Cluster expansion of a lattice gas on the kagome bilayer: how to share the energy among clusters

The infinite kagome bilayer consists of the integer points (x, y, z) with z = 0 or 1, and x and y not both even, with metric R² = x² + xy + y² + z². Each site has an occupation n = 0 or 1, and H = Σ V nᵢnⱼ + Σ W nᵢnⱼnₖ − Σ μ nᵢ, counting each pair once, with couplings labelled by symmetry class. W₁ acts on every image of the equilateral triangle (1,0,0), (0,1,0), (1,1,0) (2/3 per site). W₂ acts on every image of the right triangle (1,0,0), (0,1,0), (1,0,1) (4 per site).

class | R² | example | pairs per site
1 | 1 | (1,0,0) to (0,1,0), Δz = 0 | 2
1′ | 1 | (1,0,0) to (1,0,1), Δz = ±1 | 1/2
2 | 2 | (0,1,0) to (1,0,1) | 2

Bound the ground-state energy per site, E₀, for (V₁, V₁′, V₂, W₁, W₂, μ) = (6, 4, 4, −2, 2, 3), (3, 2, 2, 1, 1, 21) and (5, −1, −1, 1, 1, 2).

With spatial averages θ = ⟨n⟩, P = ⟨nᵢnⱼ⟩ and T = ⟨nᵢnⱼnₖ⟩, the energy per site is E = 2V₁P₁ + (1/2)V₁′P₁′ + 2V₂P₂ + (2/3)W₁T₁ + 4W₂T₂ − μθ. If a cluster's energy ε averages to E over its symmetry images, then E₀ ≥ min ε. Equal shares divide each coefficient by the number of such terms in the cluster. Optimized shares, from a linear program, move weight between terms that are congruent under the lattice's symmetries. Consistent marginals also allow differences of congruent products that are not in H, which average to zero too. Every bound is checked exactly on all states. The clusters need not be nested, and a site's letter also stands for its value.

sites | cluster | terms in θ, P₁, P₁′, P₂, T₁, T₂ | states up to symmetry
6 | a (1,0,0), b (0,1,0), c (1,1,0), d (1,0,1), e (0,1,1), f (1,1,1) | 6, 6, 3, 6, 2, 12 | 13
10 | a (1,0,0), b (0,1,0), c (1,1,0), d (2,1,0), e (1,2,0), f (1,0,1), g (0,1,1), k (1,1,1), l (2,1,1), m (1,2,1) | 10, 12, 5, 12, 4, 24 | 168
12 | a (1,0,0), b (3,0,0), c (0,1,0), d (1,1,0), e (2,1,0), f (3,1,0), g (1,0,1), k (3,0,1), l (0,1,1), m (1,1,1), o (2,1,1), p (3,1,1) | 12, 14, 6, 14, 4, 28 | 1072

The 6-site cluster can be checked by hand. The table below lists its states up to symmetry, with their sums of the terms in θ, P₁, P₁′, P₂, T₁, T₂, and their energies.
For (6, 4, 4, −2, 2, 3), equal shares for (θ, P₁, P₁′, P₂, T₁, T₂) are (−1/2, 2, 2/3, 4/3, −2/3, 2/3), which gives ε₁ ≥ −1/2.
For (3, 2, 2, 1, 1, 21), equal shares are (−7/2, 1, 1/3, 2/3, 1/3, 1/3), which gives ε₂ ≥ −9.
For (5, −1, −1, 1, 1, 2), equal shares are (−1/3, 5/3, −1/6, −1/3, 1/3, 1/3), which gives ε₃ ≥ −1.

abcdef | sums of its terms | 6ε₁ | 6ε₂ | 6ε₃
000000 | 0, 0, 0, 0, 0, 0 | 0 | 0 | 0
000001 | 1, 0, 0, 0, 0, 0 | −3 | −21 | −2
000011 | 2, 1, 0, 0, 0, 0 | 6 | −36 | 6
000111 | 3, 3, 0, 0, 1, 0 | 23 | −43 | 26
001001 | 2, 0, 1, 0, 0, 0 | −2 | −40 | −5
001010 | 2, 0, 0, 1, 0, 0 | 2 | −38 | −6
001011 | 3, 1, 1, 1, 0, 1 | 19 | −49 | 3
001110 | 3, 1, 0, 2, 0, 0 | 19 | −49 | 0
001111 | 4, 3, 1, 2, 1, 2 | 48 | −50 | 23
011011 | 4, 2, 2, 2, 0, 4 | 52 | −52 | 14
011101 | 4, 2, 1, 3, 0, 2 | 48 | −54 | 9
011111 | 5, 4, 2, 4, 1, 6 | 93 | −47 | 34
111111 | 6, 6, 3, 6, 2, 12 | 154 | −32 | 61

For (6, 4, 4, −2, 2, 3), take particles only where 2y + z ≡ 0 mod 4 (6-site cell). Its moments (θ, P₁, P₁′, P₂, T₁, T₂) are (1/6, 0, 0, 0, 0, 0), so E₀ ≤ −1/2. The table gives a lowest state of each cluster under equal shares, and its lower bounds. Gaps, in brackets, are relative to the ordering energy (a uniformly random configuration’s energy minus this one’s), 29/6 + 1/2 = 16/3. Consistent marginals gain nothing over optimized shares on these clusters. An entry “same” repeats the bound to its left.

sites | lowest state | equal | optimized
6 | 000001 | −1/2 | same
10 | 0000001001 | −3/5 (1.9%) | −1/2
12 | 000000000101 | −1/2 | same

So E₀ = −1/2. On 10 sites equal shares pick 0000001001, which, averaged over the cluster's symmetries, gives ⟨c⟩ = 0 but ⟨a⟩ = 1/4, although these are congruent.

For (3, 2, 2, 1, 1, 21), take vacancies only at (0,1,0), (1,0,1), with periods (2,0,0), (0,2,0) (6-site cell). Its moments are (2/3, 1/3, 1/3, 1/2, 0, 1/6), so E₀ ≤ −9. Gaps, in brackets, are relative to the ordering energy, −43/6 + 9 = 11/6. Consistent marginals gain nothing over optimized shares on these clusters.

sites | lowest state | equal | optimized
6 | 011101 | −9 | same
10 | 1101111011 | −34/3 (127%) | −9
12 | 011101110101 | −19/2 (27%) | −9

So E₀ = −9. On 10 sites equal shares pick 1101111011, which gives ⟨ac⟩ = 0 but ⟨ab⟩ = 1.

For (5, −1, −1, 1, 1, 2), take particles only at (1,0,0), (1,1,1), with periods (2,0,0), (0,2,0) (6-site cell). Its moments are (1/3, 0, 0, 1/6, 0, 0), so E₀ ≤ −1. Gaps, in brackets, are relative to the ordering energy, 35/24 + 1 = 59/24. Consistent marginals gain nothing over optimized shares on these clusters.

sites | lowest state | equal | optimized
6 | 001010 | −1 | same
10 | 0100110010 | −17/15 (5.4%) | −1
12 | 000101001010 | −23/21 (3.9%) | −1

So E₀ = −1. On 10 sites equal shares pick 0100110010, which gives ⟨ak⟩ = 0 but ⟨ag⟩ = 1/2.

The linear programs for the two largest clusters took 0.07 s on 10 sites and 0.4 s on 12 sites.